Rydberg blockade on a 10-site fragment of the face-centred cubic lattice, at detuning Δ = 1.5

Among 10 atoms, the blockaded pairs are 1–4, 2–3, 2–4, 2–5, 2–6, 2–7, 3–5, 3–7, 4–6, 4–7, 4–8, 5–7, 6–7, 6–8, 8–9, 8–10, 9–10. No such pair may be doubly excited. In units of half the Rabi frequency, H = −Σ σˣᵢ − Δk on the allowed configurations, where k counts excited atoms and Δ = 1.5. Bound the lowest energy E₀.

Bounds, including those on Hψ/ψ, ⟨k⟩ and the cliques' levels, are rounded outwards (lower ones down, upper ones up). Widths come from the printed bounds.

Keeping the blockade only inside the cliques {1}, {2,3,5,7}, {4,6,8}, {9,10} enlarges the space, which can only lower the energy. Each clique is then a superatom whose drive grows as √size, with lowest level −(1.5 + √(2.25 + 4×4))/2 > −2.887, −(1.5 + √(2.25 + 4×3))/2 > −2.638, −(1.5 + √(2.25 + 4×2))/2 > −2.351 and −(1.5 + √(2.25 + 4×1))/2 = −2, so E₀ ≥ −2.887 − 2.638 − 2.351 − 2 = −9.876.

Off-diagonal elements are ≤ 0, so E₀ ≥ min Hψ/ψ for any ψ > 0 (Barta). The N(k) configurations with k excitations leave at most F(k) atoms free to be excited. Take ψ = 0.95ᵏ. Then Hψ/ψ (last column) is lowest for an excited set that leaves the most free:
k | N | such a set | its free atoms | F | −k/0.95 − 1.5k − 0.95F ≥
0 | 1 | {} | {1…10} | 10 | −9.5
1 | 10 | {1} | {2,3,5…10} | 8 | −10.16
2 | 28 | {1,9} | {2,3,5,6,7} | 5 | −9.86
3 | 24 | {1,3,6} | {9,10} | 2 | −9.56
4 | 4 | {1,3,6,9} | {} | 0 | −10.22
So this ψ gives E₀ ≥ −10.22. From above, ψ = 1.2ᵏ weights the rows by N×1.44ᵏ ≈ 1, 14.4, 58.1, 71.7, 17.2. The unrounded weights give ⟨k⟩ ≥ 2.552, so E₀ ≤ −(1.5 + 2/1.2)⟨k⟩ ≤ −8.08.

Now let ψ be any function of k. Barta gives E₀ ≥ −9.83 if every ratio r(k) = ψ(k+1)/ψ(k) has F(k)r(k) ≤ 9.83 − 1.5k − k/r(k−1). Rounding each down:
  r(0) = 9.83/10 → 0.983
  r(1) = (9.83 − 1.5 − 1/0.983)/8 → 0.914
  r(2) = (9.83 − 3 − 2/0.914)/5 → 0.928
  r(3) = (9.83 − 4.5 − 3/0.928)/2 → 1.048
and finally 9.83 − 6 − 4/1.048 ≈ 0.013 ≥ 0. This is a tridiagonal eigenproblem with squared off-diagonals (k+1)F(k) = 10, 16, 15, 8. Rayleigh's upper bound replaces F(k) by its mean (k+1)N(k+1)/N(k), giving 10, 2²×28/10 ≈ 11.2, 3²×24/28 ≈ 7.71, 4²×4/24 ≈ 2.67.

Or each excited atom brings its own factor:
atoms | neighbours | factor | true occupation ≈
1 | 1: {4} | 1.72 | 0.78
9, 10 | 9: {8,10} | 1.05 | 0.36
3, 5 | 3: {2,5,7} | 1.05 | 0.35
6 | 6: {2,4,7,8} | 1.45 | 0.71
8 | 8: {4,6,9,10} | 0.59 | 0.01
2, 7 | 2: {3…7} | 0.42 | 0.01
4 | 4: {1,2,6,7,8} | 0.36 | 0.01
Of the 67 configurations, none is worse than the first of these three:
  {3,4,9} excited, none free: −4.5 − 2/1.05 − 1/0.36 ≥ −9.183
  {1,3,6,9} excited, none free: −6 − 1/1.72 − 2/1.05 − 1/1.45 ≥ −9.176
  {1} excited, {2,3,5…10} free: −1.5 − 1/1.72 − 2×0.42 − 4×1.05 − 1.45 − 0.59 ≥ −9.162
So E₀ ≥ −9.183, against −10.22 with one factor.

Barta's and Rayleigh's bounds, each optimized separately, with parameters counted after symmetry and widths relative to the 2.7943 that driving provably gains below −6:
  ψ(k), from the two tridiagonal eigenvalues (4 parameters): [−9.8261, −8.1835], 59%
  a factor per excited atom (7 parameters): [−9.1699, −8.7875], 14%
  × a function of k (10 parameters): [−8.9567, −8.7900], 6.0%
  × a factor per free atom (14 parameters): [−8.8115, −8.7941], 0.62%
  × second-neighbour pair factors (19 parameters): [−8.8044, −8.7941], 0.37%
  eigenvector (all 67 configurations): [−8.7944, −8.7943]

Eigenvectors also give E₀ ≥ −8.0839 at Δ = 1.25 and −9.5481 at 1.75. By concavity in Δ, the ground state's ⟨k⟩ lies between 4(8.7943 − 8.0839) = 2.8416 and 4(9.5481 − 8.7943) = 3.0152.